The Hartree–Fock weight in HAlS, from energy moments

HAlS is linear, in the order H–Al–S along z. It has Al–H = 1.57 Å and Al–S = 2.01 Å. Ĥ is the Coulomb Hamiltonian of 10 electrons (20 more are frozen) in 9 orbitals: 7σ² 8σ² 9σ² 3π⁴ of Hartree–Fock (RHF) in cc-pVDZ, and the 4 virtual combinations closest to the STO-3G space. Its rounded integrals define a finite-basis problem, not the continuum one. Energies are in mEh, with totals counted from E(RHF) = −640.049 Eh. The Fock levels are 7σ −872 (84% on S), 8σ −560 (51% on H), 9σ −418 (66% on S), 3π −344 (86% on S), 4π 186 (85% on Al), 10σ 219 (52% on Al) and 11σ 649 (64% on Al). Percentages are uncertified weights of orbitals on atoms and, below, of vectors in excitations i → a of the RHF determinant (only the largest are listed).

ψ is the lowest of 1436 ¹A₁ states (in C₂v), with energy E₀. Bound w = |⟨Φ|ψ⟩|², for the RHF determinant Φ, from its Lanczos coefficients a_k (diagonal) and b_k, which encode its energy moments, and a sharp floor under the second level. Bounds are rounded outwards. Widths are taken from the printed bounds; other table entries, intermediate steps and diagnostics use unrounded values.

As exceptions, (V/D)², the share of the variance and the share of the slack come from the printed numbers.

The second ¹A₁ level (90% 3π → 4π), rounded down, is β = 194. A verified Cholesky factorization of Ĥ − β plus a rank-one term proves that only ψ lies below it (this step needs the whole matrix, and is not timed below). So w is Φ's whole weight below 194. These are the heaviest excitations in ψ, each with the norm V and mean energy D of its part of ĤΦ, and the first-order weight (V/D)² (all uncertified):
excitation | coupling V | energy D | (V/D)² | weight in ψ
3π² → 4π² | 99 | 912 | 0.012 | 0.013
9σ 3π → 4π 10σ | 96 | 967 | 0.0099 | 0.010
3π → 4π | 0 | – | 0 | 0.0056
8σ² → 10σ² | 72 | 1075 | 0.0045 | 0.0047
9σ² → 10σ² | 55 | 932 | 0.0035 | 0.0035

Their V² make up 45% of the variance, b₁² = 244.95². With a₁ = 0, Cantelli's inequality gives w ≥ 194²/(194² + 244.95²) ≈ 0.385. Next, a₂ = 1271.95, so the Ritz values are 635.975 ∓ √(635.975² + 244.95²) = −45.54 and 1317.49. As E₀ is below the first, averaging (Ĥ − 1317.49)² in Φ gives w ≤ (244.95² + 1317.49²)/1363.03² ≈ 0.967 (Gauss). For the other side, the pivots of the Lanczos matrix minus β start from d₁ = −194, with d₂ = 1271.95 − 194 + 244.95²/194 = 1387.2. Closing the chain with a* = β + b₂²/d₂ = 194 + 603.57²/1387.2 = 456.6 makes β an eigenvalue, with the levels −87.1, 194 and 1621.6 (Gauss–Radau) and the lowest eigenvector (1, −0.3555, 0.3947). No spectrum with these moments has less weight below β (Chebyshev–Markov–Stieltjes), so w ≥ 1/(1 + 0.3555² + 0.3947²) ≈ 0.779.

Repeating this for 10 steps (14 ms to find a_k and b_k), the lowest levels also enclose E₀ (Lehmann, Ritz). The last column uses the uncertified w = 0.94032:
k | a_k | b_k | d_k | a* | E₀ ≥ | E₀ ≤ | w ≥ | w ≤ | width/(1 − w)
1 | 0 | 245 | −194 | −115 | −309.3 | 0 | 0.385 | 1 | 10
2 | 1272 | 604 | 1387 | 457 | −87.1 | −45.5 | 0.779 | 0.967 | 3.2
3 | 2165 | 1118 | 1708 | 926 | −62.8 | −51.7 | 0.889 | 0.955 | 1.1
4 | 2874 | 1564 | 1949 | 1449 | −57.6 | −53.4 | 0.920 | 0.949 | 0.49
5 | 3557 | 1942 | 2108 | 1983 | −56.1 | −54.1 | 0.930 | 0.946 | 0.27
6 | 4399 | 2408 | 2416 | 2594 | −55.54 | −54.54 | 0.9348 | 0.9439 | 0.15
7 | 5496 | 2895 | 2902 | 3083 | −55.30 | −54.74 | 0.9370 | 0.9426 | 0.094
8 | 5967 | 2529 | 2884 | 2411 | −55.15 | −54.86 | 0.9384 | 0.9417 | 0.055
9 | 4948 | 2216 | 2536 | 2129 | −55.07 | −54.92 | 0.9392 | 0.9411 | 0.032
10 | 4554 | 2221 | 2424 | 2228 | −55.030 | −54.958 | 0.93975 | 0.94072 | 0.016

At k = 3, 78% of the slack is in the lower bound, whose spectrum puts 0.079 at 194. The true second level has no weight, and the heaviest excited levels have 0.0071 at 244 (62% 3π → 4π), 0.0071 at 397 (59% 9σ → 10σ) and 0.0063 at 743 (16% 9σ 3π → 4π 10σ), uncertified. Lowering β to 70 or −5 would leave w ≥ 0.759 or 0.356. Knowing E₀ = −54.99 would give Eckart's w ≥ 194/248.99 ≈ 0.779, and Gordon's w ≤ 1/(1 + (54.99/244.95)²) ≈ 0.953, and then [0.917, 0.946] at k = 2, [0.9339, 0.9427] at k = 3 and [0.9378, 0.9415] at k = 4.

Varying Al–S, with new orbitals each time:
Al–S | b₁ | a₂ | b₂ | β | w ≥ (Cantelli) | w at k = 2 | w later | heaviest excitation
1.70 Å | 245 | 1407 | 632 | 272 | 0.552 | [0.858, 0.973] | [0.9524, 0.9559] at k = 6 | 1.3% 3π² → 4π²
2.01 Å | 245 | 1272 | 604 | 194 | 0.385 | [0.779, 0.967] | [0.9384, 0.9417] at k = 8 | 1.3% 3π² → 4π²
2.40 Å | 234 | 1082 | 545 | 122 | 0.213 | [0.654, 0.959] | [0.9076, 0.9124] at k = 10 | 2.4% 9σ 3π → 4π 10σ
2.70 Å | 217 | 987 | 473 | 88 | 0.141 | [0.602, 0.958] | [0.8804, 0.8840] at k = 12 | 3.5% 9σ 3π → 10σ 4π
3.20 Å | 198 | 998 | 382 | 63 | 0.092 | [0.616, 0.965] | [0.9092, 0.9133] at k = 12 | 2.2% 3π 9σ → 10σ 4π

So w is lower at 2.70 Å than at any other value shown.